Certifying the spin gap of heptalene in the Hubbard model

The molecule is C₁₂H₁₀, with the SMILES C1=CC=C2C=CC=CC=C2C=C1. Its 12 carbons, numbered in that order, have one π orbital each, and the 13 bonds are 1–2–…–12, 1–12 and 4–10. The Hamiltonian is H = −t Σ hᵢⱼ + U Σ nᵢ↑nᵢ↓, where hᵢⱼ = Σσ (c†ᵢσ cⱼσ + h.c.) hops along a bond. Here t = 1 and U = 1.5, so energies are in units of t.

For 12 π electrons in this finite lattice model, E(S) is the lowest energy with total spin S. Which spin lies lowest, and by how much?

Bounds are rounded outwards (lower ones down, upper ones up). Gaps and percentages come from the rounded numbers.

The Hückel levels are −2.2784, −1.7321, −1.4812, −1.3174, −1, 0, 0.3111, 0.7046, 1, 1.7321, 1.8912 and 2.1701, so 12 free electrons close a shell below a gap of 0.3111. Atom by atom, the frontier orbitals are (0.41, 0, −0.41, 0, 0.41, 0, −0.41, 0, 0.41, 0, −0.41, 0) at 0 and (0, 0.41, −0.13, −0.37, −0.13, 0.41, 0, −0.41, 0.13, 0.37, 0.13, −0.41) at 0.3111. The odd ring on atoms 4, 5, 6, 7, 8, 9 and 10 puts the graph outside Lieb's theorem. The table has the first four of the seven possible spins.

S | multiplets | free electrons | E(S) ≤ (Lanczos vector)
0 | 226,512 | −15.62 | −11.512
1 | 382,239 | −15.31 | −11.351
2 | 196,625 | −13.60 | −9.959
3 | 44,044 | −11.29 | −8.209

The trial states suggest Δ = E(1) − E(0) ≈ 0.161, but a positive lower bound on Δ needs a lower bound on E(1) above −11.512. We minimize ⟨H⟩ over moments for which ⟨A†B⟩ is a positive semidefinite matrix, and verify the dual solution in interval arithmetic. The sector enters as ⟨A†Z⟩ = 0 for Z = Σnᵢ − 12 and the total Sᶻ − S and S⁺, which annihilate a multiplet's top state. Moments are averaged over the four permutations of the atoms that preserve H. Rung 0 draws A and B from 1, cᵢσ, nᵢ, nᵢ↑nᵢ↓, cᵢ↑cᵢ↓ and the spins Sᵢ, and each later rung adds a family, all together with adjoints, spin-rotated images and i ↔ j.

rung | added | moments | seconds | E(0) ≥ | E(1) ≥ | Δ ≥ | Δ ≤
0 | – | 147 and 261 | 0.4 | −15.461 | −15.293 | −3.781 | 4.110
1 | nᵢ↓cᵢ↑ on the 12 atoms | 202 and 371 | 0.5 | −12.141 | −11.760 | −0.248 | 0.790
2 | Sᶻᵢcⱼ↑ + S⁻ᵢcⱼ↓ on the 13 bonds | 416 and 810 | 2.0 | −11.839 | −11.584 | −0.072 | 0.488
3 | Sᶻᵢcₖ↑ + S⁻ᵢcₖ↓ on the 16 pairs i, k two bonds apart | 864 and 1781 | 11 | −11.731 | −11.519 | −0.007 | 0.380
4 | c†ⱼ↓cᵢ↑cᵢ↓ on the 13 bonds | 1346 and 2773 | 27 | −11.728 | −11.505 | 0.007 | 0.377
5 | c†ᵢσ cⱼσ′ and cᵢσ cⱼσ′ on the 13 bonds | 1558 and 3334 | 43 | −11.721 | −11.483 | 0.029 | 0.370

Rung 4 is the first to prove Δ > 0, and the last bracket is 212% as wide as the expected gap. For the other spins, rung 1 without the condition on S⁺ gives E(S) ≥ −10.512 for all S ≥ 2. So the ground state is a singlet, and these bounds put every other spin at least 0.029 higher. The differences of each rung's two lower bounds, 0.381, 0.255, 0.212, 0.223 and 0.238 from rung 1 on, are only estimates. At rung 3, a rotation-invariant mixture with only ⟨S²⟩ ≥ 2 has 864 moments and gives E(1) ≥ −11.732, a loss of 0.213. Keeping Sᶻ = 1 but dropping the condition on S⁺ gives −11.519, with no loss at these digits.

Some uncertified moments at rung 5, beside the symmetry-averaged trial states', are:

moment | S = 0, optimum | S = 0, trial | S = 1, optimum | S = 1, trial
⟨Sᶻ₁⟩ | 0.000 | 0.000 | 0.087 | 0.083
⟨Sᶻ₂⟩ | 0.000 | 0.000 | 0.079 | 0.084
⟨Sᶻ₃⟩ | 0.000 | 0.000 | 0.096 | 0.093
⟨Sᶻ₄⟩ | 0.000 | 0.000 | 0.063 | 0.063
⟨h₁₂⟩ | 1.194 | 1.191 | 1.188 | 1.202
⟨h₂₃⟩ | 1.244 | 1.315 | 1.195 | 1.195
⟨h₃₄⟩ | 1.090 | 1.017 | 1.113 | 1.142
⟨h₄,₁₀⟩ | 0.856 | 1.051 | 0.760 | 0.704
electrons per orbital at 0.0000 | 1.430 | 1.919 | 1.019 | 0.999
electrons per orbital at 0.3111 | 0.548 | 0.045 | 0.937 | 0.996
electrons per orbital at 0.7046 | 0.068 | 0.071 | 0.125 | 0.043
electrons per orbital at 1.0000 | 0.038 | 0.043 | 0.053 | 0.044

For other values of U the first rungs give these lower bounds on Δ.

U | E(0) ≤ | E(1) ≤ | difference | rung 1 | rung 2 | rung 3
1 | −12.776 | −12.572 | 0.204 | 0.000 | 0.081 | 0.121
2 | −10.359 | −10.235 | 0.124 | −0.506 | −0.227 | −0.140
4 | −7.126 | −6.914 | 0.212 | −1.023 | −0.452 | −0.302
8 | −4.070 | −3.930 | 0.140 | −1.059 | −0.445 | −0.276
16 | −2.119 | −2.046 | 0.073 | −0.652 | −0.262 | −0.138